The lowest ⁴Pᵉ level of Ar¹⁵⁺, by projecting the repulsion

Ar¹⁵⁺ has three electrons around a clamped point nucleus of charge Z = 18. In the continuum, H = Σᵢ(pᵢ²/2 − 18/rᵢ) + Σᵢ<ⱼ 1/rᵢⱼ hartree. The sector ⁴Pᵉ has spin 3/2, L = 1 and even parity, with multiplets at E₁ ≤ E₂ ≤ …. Enclose E₁.

Bounds and ranges are rounded outwards (lower ends down, upper ends up), with the blocks' levels rounded down. The shares kept and each step's gap come from the printed numbers.

Without repulsion the orbitals lie at −162/n², and ⁴Pᵉ begins with 1s2p² at −243; 1s2p3p at −220.5. So E₁ ≥ −243. As Z → ∞ the lowest level becomes 1s2p². The hydrogenic Slater integrals of 1s2p², in units of Z, are F⁰ = 59/243, G¹ = 112/2187 for 1s2p; F⁰ = 93/512, F² = 45/512 for 2p².

For a projector P on pair functions, Cauchy–Schwarz gives 1/r₁₂ ≥ P(P r₁₂ P)⁻¹P (Bazley). With a single function this replaces ⟨1/r₁₂⟩ by 1/⟨r₁₂⟩. At Z = 18 the three pairs of 1s2p² ⁴Pᵉ are:
pair | number | ⟨1/r₁₂⟩ | ⟨r₁₂⟩ | share kept
1s2p ³P° | 2 | F⁰ − G¹/3 = 4.063 | 0.2990 | 82%
2p² ³Pᵉ | 1 | F⁰ − F²/5 = 2.953 | 0.4010 | 84%
Summed over pairs, that keeps 9.18 of a repulsion of 11.1.

Let P cover all pairs from 1s, 2p, so that an electron outside this set feels no repulsion. Lower all omitted orbitals of each l to the first of them, written for instance ≥3p (Fox). This comparison Hamiltonian splits into blocks. The inner block, with all three in the set, has one state, at −233.817. The others have infinitely degenerate levels. Here are the lowest few, one for each symmetry of the core, which is named by its largest component:
1s2p ³P° + ≥3p: −199.156 − 162/9 ≥ −217.156
1s + ≥3p, ≥3p: −162.000 − 162/9 − 162/9 ≥ −198.000
No such block undercuts −233.817, so E₁ ≥ −233.817.

Next we add hydrogenic shells or compact orbitals r^(l+j) exp(−14.4r), j = 0, 1, …, whose one-electron levels are also replaced by lower bounds. Compact (1,1) means one s and one p in all. At each step E₁ lies above the lesser of the two block columns, and below full CI in the same orbitals, all verified in interval arithmetic. Gaps are relative to 10.764, the best CI energy's rise above −243, and times leave out the integrals and the other moves.
step | added | states | inner block's lowest level | lowest other block | CI | gap | seconds | other moves tried, and their gaps
1 | 1s, 2p | 1 | −233.817 | ³P° + ≥3p at −217.156 | −231.920 | 18% | 0.06 | –
2 | compact (1,1) | 6 | −232.795 | ³P° + ≥3p at −216.684 | −232.087 | 6.6% | 0.01 | 3p: 13%
3 | compact (2,2,1) | 31 | −232.389 | ³P° + ≥3p at −216.563 | −232.206 | 1.7% | 0.01 | 3p: 5.0%
4 | compact (3,3,2,1) | 114 | −232.308 | ³P° + ≥3p at −216.538 | −232.230 | 0.72% | 0.03 | 3p: 1.4%; 3d: 1.6%
5 | compact (5,4,3,2) | 318 | −232.281 | ³P° + ≥3p at −216.528 | −232.235 | 0.43% | 0.1 | 3p: 0.66%; 3d: 0.70%
6 | compact (7,6,5,4,3) | 1616 | −232.257 | ³P° + ≥3p at −216.519 | −232.236 | 0.20% | 0.1 | 3p: 0.42%; 3d: 0.42%
7 | 3d | 1894 | −232.257 | ³P° + ≥3p at −216.519 | −232.236 | 0.20% | 0.2 | 3p: 0.20%
Thus −232.257 ≤ E₁ ≤ −232.236, from step 7.

These diagnostics are uncertified, and use unrounded values. The last CI state's repulsion of 10.4 comes mainly from the pair symmetries below. The fourth column is the share that the projection misses in each step's own CI state. The last is how far the lowest inner level, whichever state that then is, falls if this symmetry's repulsion is dropped.
symmetry | pairs | repulsion | missed at steps 1–7 | fall
³P° | 2.00 | 7.70 | 18%, 3.6%, 1.2%, 0.66%, 0.40%, 0.19%, 0.18% | 7.84
³Pᵉ | 1.00 | 2.75 | 16%, 6.6%, 1.5%, 0.63%, 0.48%, 0.21%, 0.21% | 2.78
In all 0.020 is missed, 71% of it in ³P° pairs, against a last gap of 0.021. Traces aside, the CI state (in brackets, the inner block's) has 1.000 (1.000) s and 2.000 (2.000) p electrons, and in unscreened orbitals it includes 98.9% (98.9%) 1s2p².

A core with L = 0 and even parity can't couple with a free electron to Pᵉ. The ⁴Pᵉ continuum starts at the lowest ³P° level of Ar¹⁶⁺, which a separate calculation puts in [−198.512, −198.510]. So E₁ is bound by 33.724 to 33.747 hartree (917.67 to 918.31 eV). With the inner block's next level in place of its lowest, the lower bound on E₂ first clears −232.236 at step 1, with −217.156, and reaches −216.519 at step 6, which proves E₂ − E₁ ≥ 15.717.

Beyond first order, Δ = E₁ + (3/4)Z² − 0.61552Z lies in [−0.337, −0.315]. Projection and CI at other charges give:
Si¹¹⁺, Z = 14 (1s, 2p, 3d + 25 compact): E₁ in [−138.715, −138.699], Δ in [−0.333, −0.316]
Fe²³⁺, Z = 26 (1s, 2p, 3d + 25 compact): E₁ in [−491.342, −491.310], Δ in [−0.346, −0.313]